Ising model on the square lattice of alternating rows, with J₁, J₁′, J₁″, J₂ and h

The infinite square lattice of alternating rows consists of the integer points (x, y), of type A for even y and B for odd y, with metric R² = x² + y². Each site has a spin σ = ±1, and H = Σ J σᵢσⱼ − Σ h σᵢ, counting each pair once, with couplings labelled by symmetry class.

class | R² | example | pairs per site
1 | 1 | (0,0) to (0,1), A–B | 1
1′ | 1 | (0,0) to (1,0), A–A | 1/2
1″ | 1 | (0,1) to (1,1), B–B | 1/2
2 | 2 | (0,0) to (1,1), A–B | 2

Bound the ground-state energy per site, E₀, for (J₁, J₁′, J₁″, J₂, h) = (3, −3, 3, −1, 1), (6, −3, 4, 1, 9), (5, 4, −5, 1, 7) and (−4, 1, 1, 1, 1).

With spatial averages M = ⟨σ⟩ and C = ⟨σᵢσⱼ⟩, the energy per site is E = J₁C₁ + (1/2)J₁′C₁′ + (1/2)J₁″C₁″ + 2J₂C₂ − (1/2)hM_A − (1/2)hM_B. An inequality that holds in every state of a small cluster can be averaged over all the cluster's symmetry images. That makes it a linear constraint on these moments in any configuration, periodic or not. Below, a, b, c, … are the values on a cluster's sites, in order, and brackets give the classes of their pairs. Each step adds a constraint that the last optimum violates, and minimizes E again. The steps were picked from a wider search, with the final certificate known.

For (3, −3, 3, −1, 1), E = −(1/2)M_A − (1/2)M_B + 3C₁ − (3/2)C₁′ + (3/2)C₁″ − 2C₂. Term by term, E ≥ −9 at the moments (M_A, M_B, C₁, C₁′, C₁″, C₂) = (1, 1, −1, 1, −1, 1).
On the pair a (0,0), b (0,1) [types AB; in class 1], L₁ = ⟨(1−a)(1−b)⟩ = 1 − M_A − M_B + C₁ ≥ 0. It was −2 at the last optimum; now linear programming gives E ≥ −8 at (1, −1, −1, 1, −1, 1).
On (0,0), (1,1) [types AB; in class 2], L₂ = ⟨(1−a)(1+b)⟩ = 1 − M_A + M_B − C₂ ≥ 0. It was −2, but (0, 0, −1, 1, −1, 1) still reaches −8.
On the right triangle a (0,0), b (1,0), c (0,1) [types AAB; ac in class 1; ab in 1′; bc in 2], ⟨(a−b+c)²⟩ = 3 + 2C₁ − 2C₁′ − 2C₂ ≥ 1, as the sum is odd, so L₃ = 1 + C₁ − C₁′ − C₂ ≥ 0. It was −2; now E ≥ −5 at (0, 0, −1, −1, −1, 1).
The certificate is E + 5 = (1/2)L₁ + (3/2)L₃ + (1 + C₁) + (3/2)(1 + C₁″) + (1/2)(1 − C₂), in which no term is negative. From above, a search of periodic cells suggests σ = −1 only where x + y ≡ 0 mod 2 (4-site cell). Per cell 4 of 4, 2 of 2, 2 of 2 and 0 of 8 pairs are antiparallel, which matches the optimum, so E₀ = −5.
Relative to the ordering energy (a uniformly random configuration’s energy minus this one’s), 5, the gap went 80%, 60%, 60%, 0, and dropping one constraint reopens it to 20% (L₁) or 60% (L₃). For general couplings the multipliers are h/2 on L₁, 0 on L₂, −J₁′/2 on L₃, (2J₁ + J₁′ − h)/2 on (1 + C₁), J₁″/2 on (1 + C₁″) and (J₁′ − 4J₂)/2 on (1 − C₂). Varying J₂ alone, the proof holds for J₂ ≤ −3/4.

For (6, −3, 4, 1, 9), E = −(9/2)M_A − (9/2)M_B + 6C₁ − (3/2)C₁′ + 2C₁″ + 2C₂. With L₁ to L₃, E ≥ −23/2 at (1, −1, −1, 1, −1, −1).
On (0,0), (0,1), (1,1) [types ABB; ab in 1; bc in 1″; ac in 2], (a+b+c)² ≥ 1 gives L₄ = 1 + C₁ + C₁″ + C₂ ≥ 0. It was −2; now E ≥ −17/2 at (1, 1, 1, 1, −1, −1).
On the sites of L₂, L₅ = ⟨(1−a)(1−b)⟩ = 1 − M_A − M_B + C₂ ≥ 0. It was −2; now E ≥ −8 at (1, 0, 0, 1, −1, 0).
The certificate is E + 8 = (17/4)L₁ + (7/4)L₄ + (1/4)L₅ + (3/2)(1 − C₁′) + (1/4)(1 + C₁″). Take σ = −1 only where 2x + y ≡ 1 mod 4 (4-site cell). Per cell 2 of 4, 0 of 2, 2 of 2 and 4 of 8 pairs are antiparallel, which matches the optimum, so E₀ = −8.
Relative to the ordering energy, 8, the gap went 44%, 6.3%, 0, and dropping one constraint reopens it to 69% (L₁), 44% (L₄) or 6.3% (L₅). The simpler choice of σ = +1 on type A and σ = −1 on type B has moments (1, −1, −1, 1, 1, −1), so the certificate's nonzero term is 1 + C₁″ = 2, and it lies (1/4)·2 = 1/2 above the lower bound.

For (5, 4, −5, 1, 7), E = −(7/2)M_A − (7/2)M_B + 5C₁ + 2C₁′ − (5/2)C₁″ + 2C₂. With L₁ to L₅, E ≥ −23/2 at (1, −1, −1, −1, 1, −1).
On the sites of L₃, (a+b+c)² ≥ 1 gives L₆ = 1 + C₁ + C₁′ + C₂ ≥ 0. It was −2; now E ≥ −8 at (1, 0, 0, −1, 1, 0).
The certificate is E + 8 = (13/4)L₁ + (1/4)L₅ + (7/4)L₆ + (1/4)(1 + C₁′) + (5/2)(1 − C₁″). Take σ = −1 only where 2x + y ≡ 0 mod 4 (4-site cell). Per cell 2 of 4, 2 of 2, 0 of 2 and 4 of 8 pairs are antiparallel, and the moments are (0, 1, 0, −1, 1, 0), so E₀ = −8.
Relative to the ordering energy, 8, the gap went 44%, 0, and dropping one constraint reopens it to 81% (L₁), 6.3% (L₅) or 44% (L₆). The simpler choice of σ = +1 on type A and σ = −1 on type B has moments (1, −1, −1, 1, 1, −1), so the certificate's nonzero term is 1 + C₁′ = 2, and it lies (1/4)·2 = 1/2 above the lower bound.

For (−4, 1, 1, 1, 1), E = −(1/2)M_A − (1/2)M_B − 4C₁ + (1/2)C₁′ + (1/2)C₁″ + 2C₂. With L₁ to L₆, E ≥ −7 at (1, −1, 1, −1, −1, −1).
The certificate is E + 7 = (1/2)L₅ + 4(1 − C₁) + (1/2)(1 + C₁′) + (1/2)(1 + C₁″) + (3/2)(1 + C₂). Take σ = −1 only where x ≡ 0 mod 2 (4-site cell). Per cell 0 of 4, 2 of 2, 2 of 2 and 8 of 8 pairs are antiparallel, and the moments are (0, 0, 1, −1, −1, −1), so E₀ = −7.
Relative to the ordering energy, 7, dropping one constraint reopens the gap to 14% (L₅). The simpler choice of σ = +1 everywhere has moments (1, 1, 1, 1, 1, 1), so the certificate's nonzero terms are 1 + C₁′ = 2, 1 + C₁″ = 2 and 1 + C₂ = 2, and it lies (1/2)·2 + (1/2)·2 + (3/2)·2 = 5 above the lower bound.

The searches whose results were kept took under 0.01 s, with candidate clusters and inequalities already listed.